Smearing bounds for an electron gas

Point charges Z fill space on a rigid background of charge density −3/(4πr_s³), with Coulomb forces, in Hartree units. We bound the ground-state energy per particle, ε, at r_s = 0.8, 6, 15 and 200.

Species | Fixed share | Z | Principal masses | Statistics
A | 1 | 1 | 1, 1, 5 | Fermi, two flavours

Bounds are rounded outwards (lower ones down, upper ones up) unless marked "about". Gaps come from the printed numbers.

Following Lieb and Narnhofer, smear each charge over a radius R, with a share Q(y) of it within yR. By Newton's theorem that lowers the repulsion, and with the self-energies Z²α/R added the electrostatic energy is positive. Here α = (1 + ∫₀¹Q²/y² dy)/2. The background costs ZβR²/(2r_s³) more, with β = ∫₀¹y² dQ. The best R = r_s∛(Zα/β) bounds the potential energy by −cZ^(5/3)/r_s, where c = (3/2)∛(α²β).

(a) The density ∝ (1 + 5y)(1 − y)² has Q = (20/7)y³ + (45/7)y⁴ − (108/7)y⁵ + (50/7)y⁶, so Q²/y² = (400/49)y⁴ + (1800/49)y⁵ − (2295/49)y⁶ − (7720/49)y⁷ + (16164/49)y⁸ − (10800/49)y⁹ + (2500/49)y¹⁰. Then 2α = 1 + 80/49 + 300/49 − 2295/343 − 965/49 + 1796/49 − 1080/49 + 2500/539 = 6115/3773, and β = 12/7 + 30/7 − 540/49 + 75/14 = 33/98. So ∛(α/β) = 1.340 and c ≤ 0.9071.

(b) The density ∝ y²(1 + 5y)(1 − y²) has Q = (168/223)y⁵ + (700/223)y⁶ − (120/223)y⁷ − (525/223)y⁸, so Q²/y² = (28224/49729)y⁸ + (235200/49729)y⁹ + (449680/49729)y¹⁰ − (344400/49729)y¹¹ − (720600/49729)y¹² + (126000/49729)y¹³ + (275625/49729)y¹⁴. Then 2α = 1 + 3136/49729 + 23520/49729 + 40880/49729 − 28700/49729 − 720600/646477 + 9000/49729 + 18375/49729 = 786620/646477, and β = 120/223 + 525/223 − 280/669 − 420/223 = 395/669. So ∛(α/β) = 1.010 and c ≤ 0.9036.

(c) The density ∝ (1 + 2y²)(1 − y) has Q = (20/9)y³ − (5/3)y⁴ + (8/3)y⁵ − (20/9)y⁶, so Q²/y² = (400/81)y⁴ − (200/27)y⁵ + (395/27)y⁶ − (1520/81)y⁷ + (392/27)y⁸ − (320/27)y⁹ + (400/81)y¹⁰. Then 2α = 1 + 80/81 − 100/81 + 395/189 − 190/81 + 392/243 − 32/27 + 400/891 = 25714/18711, and β = 4/3 − 10/9 + 40/21 − 5/3 = 29/63. So ∛(α/β) = 1.143 and c ≤ 0.9019.

The uniform ball has α = β = 3/5 and c = 9/10, the best of these. Ideal Fermi seas, with the masses' geometric mean, bound the kinetic energy by about 0.64618/r_s². From above, fermions take the best of a Fermi sea, a polarized one and a polarized determinant of Gaussians on a bcc lattice.

r_s | 0.8 | 6 | 15 | 200
ε ≥, (a) | −0.125 | −0.1333 | −0.05761 | −0.004520
ε ≥, (b) | −0.120 | −0.1327 | −0.05737 | −0.004502
ε ≥, (c) | −0.118 | −0.1324 | −0.05726 | −0.004494
ε ≥, uniform balls | −0.116 | −0.1321 | −0.05713 | −0.004484
ε ≤ | 0.468 (sea) | −0.0625 (polarized) | −0.03766 (crystal) | −0.004024 (crystal)
best gap/(0.9/r_s) | 52% | 46% | 32% | 10%